One qubit and three modes with anisotropic, rotating-wave and transverse coupling

With Pauli matrices X, Y, Z and untruncated oscillators a, b and c, in units of a's quantum,
H = 0.5Z + a†a + b†b + 2c†c + [(X + 0.5iY)a† + h.c.] + [(X − iY)b† + h.c.] + 0.4X(c + c†).
Bound the ground energy E from below, by sums of squares and by constraints on the ground state's moments.

Bounds are rounded outwards (lower ones down, upper ones up). Gaps and percentages come from the printed numbers, unless stated otherwise.

H is real and commutes with Z(−1)^(a†a + b†b + c†c). A Ritz state with up to 16 quanta gives E ≤ −2.31116, which is S ≈ 1.81 below the uncoupled level at −0.500. Dropping the squares A†A with A = X + 0.5iY + a, A†A with A = X − iY + b and 2A†A with A = 0.2X + c leaves −3.33 − 0.5Z, so E ≥ −3.8300, a gap of 0.84 S.

Any other squares A†A may be dropped too, if what remains acts on the qubit alone. Letting A combine a, a†, b, b†, c, c† and qubit operators of the same symmetry gives −3.3429, closing 32% of that gap. Further terms in A, the best pair first, with the runners-up in brackets:
Zb and Zb†: −2.4409, 91% closed (in their place, the pair with Za would reach about −2.6028 and that with Zc −3.2940).
Za and Za†: −2.4128, 93% closed (in their place, the pair with Zc would reach about −2.4388).

Pruned and rounded, such a certificate is H = R + Σ Qᵢⱼvᵢ†vⱼ, with Q positive semidefinite and given by its lower triangle:
v = (X, iY, a, a†, b, b†, c, Zb, Zb†),
Q = [1.42; −0.19, 0.82; 0.79, 0.27, 0.9; 0.21, −0.23, 0, 0.1; 0.08, −0.03, −0.02, 0.02, 0.03; 0.11, 0.03, −0.02, 0.02, 0.03, 0.07; 0.4, 0, 0, 0, 0, 0, 2; −0.59, 0.7, −0.02, −0.25, −0.06, −0.03, 0, 0.76; 0.35, 0.11, 0.25, 0.02, 0.03, 0.06, 0, −0.03, 0.14].
Expanding reproduces H's terms with oscillators, for example:
Xa: 0.79 + 0.21 = 1
iYa: −0.27 − 0.23 = −0.5
Xb: 0.08 + 0.11 + 0.7 + 0.11 = 1
iYb: 0.59 + 0.35 + 0.03 + 0.03 = 1
Xc: 0.4
a†a: 0.9 + 0.1 = 1
b†b: 0.03 + 0.07 + 0.76 + 0.14 = 1
c†c: 2
ab: −0.02 + 0.02 = 0
b†a: −0.02 + 0.02 = 0
What remains is R = −2.55, so E ≥ −2.55. This short version closes 84% of the first gap.

Allowing every A that is linear in the oscillators is the same as minimizing ⟨H⟩ over moments of degree 2 with all ⟨A†A⟩ ≥ 0, and gives −2.4124. An eigenstate also has ⟨[H, O]⟩ = 0, which that optimum violates. Of the most violated cases, these four gain most, with shares from unrounded bounds:
[H, Xa] = −1 + 0.5Z − Xa + iYa − Za² + Za†a + 2(Zab − Zb†a) has the mean 0.36. Imposed alone, it closes 21% of what is left.
[H, Xb] = −1 − Z − Xb + iYb − Zab + Za†b + 2(Zb² − Zb†b) has the mean 0.26. Imposed alone, it closes 4.8% of what is left.
[H, iYa] = 0.5 − Z + Xa − iYa − 2(Za² + Za†a + Zab + Zb†a) − 0.8(Zac + Zc†a) has the mean −0.27. Imposed alone, it closes 1.9% of what is left.
[H, Xc] = −0.4 − 2Xc + iYc − Zac + Za†c + 2(Zbc − Zb†c) has the mean 0.098. Imposed alone, it closes 1.6% of what is left.
A ground state has ⟨O†[H, O]⟩ ≥ 0 as well, since O cannot lower its energy. The cases that limit the fourth moments are
O = a²: ⟨2Xa†²a + iYa†²a + 2a†²a²⟩ ≤ 0.
O = ab: ⟨Xa†b†a + Xa†b†b − iYa†b†a + 0.5iYa†b†b + 2a†b†ab⟩ ≤ 0.
O = ac: ⟨0.4Xa†c†a + Xa†c†c + 0.5iYa†c†c + 3a†c†ac⟩ ≤ 0.
O = b²: ⟨2Xb†²b − 2iYb†²b + 2b†²b²⟩ ≤ 0.
O = bc: ⟨0.4Xb†c†b + Xb†c†c − iYb†c†c + 3b†c†bc⟩ ≤ 0.
O = c²: ⟨0.8Xc†²c + 4c†²c²⟩ ≤ 0.

In the table O runs over the products whose commutator fits the degree, and ⟨Oᵢ†[H, Oⱼ]⟩ is a positive matrix.
constraints | moments | lower bound | gap/S | time
degree 2: squares | 31 | −2.4124 | 0.056 | 20 ms
and [H, O] | 31 | −2.3424 | 0.017 | 20 ms
and O†[H, O] | 31 | −2.3424 | 0.017 | 30 ms
degree 4: squares alone | 219 | −2.4124 | 0.056 | 0.2 s
and O†[H, O] for O = a², ab, ac, b², bc, c² | 219 | −2.3275 | 0.0090 | 0.1 s
and [H, O] | 219 | −2.3168 | 0.0031 | 0.1 s
and O†[H, O] | 219 | −2.31130 | 7.7e-5 | 0.3 s
Squares of degree 4 alone gain nothing, as their quartic terms cannot cancel. The solver's residuals are bounded with the ground state's ‖aᵏψ‖ ≤ 1.5ᵏ, ‖bᵏψ‖ ≤ 2ᵏ and ‖cᵏψ‖ ≤ 0.2ᵏ, which follow from taking those powers for O. Maximizing ⟨H⟩ under the last row's constraints gives E ≤ −2.292 with no trial state.

With ⟨H⟩ held below the Ritz bound, the sixth row encloses these moments of the equal mixture of ground states:
moment | first row's optimum (uncertified) | proved
⟨Z⟩ | −0.032 | [−0.09, −0.06]
⟨Xa⟩ | −0.810 | [−0.84, −0.78]
⟨iYa⟩ | 0.090 | [0.08, 0.12]
⟨Xb⟩ | −0.888 | [−0.86, −0.81]
⟨iYb⟩ | −0.337 | [−0.28, −0.22]
⟨Xc⟩ | −0.176 | [−0.174, −0.167]
⟨a²⟩ | 0.765 | [0.73, 0.79]
⟨a†a⟩ | 0.735 | [0.72, 0.80]
⟨b†b⟩ | 1.104 | [0.88, 0.96]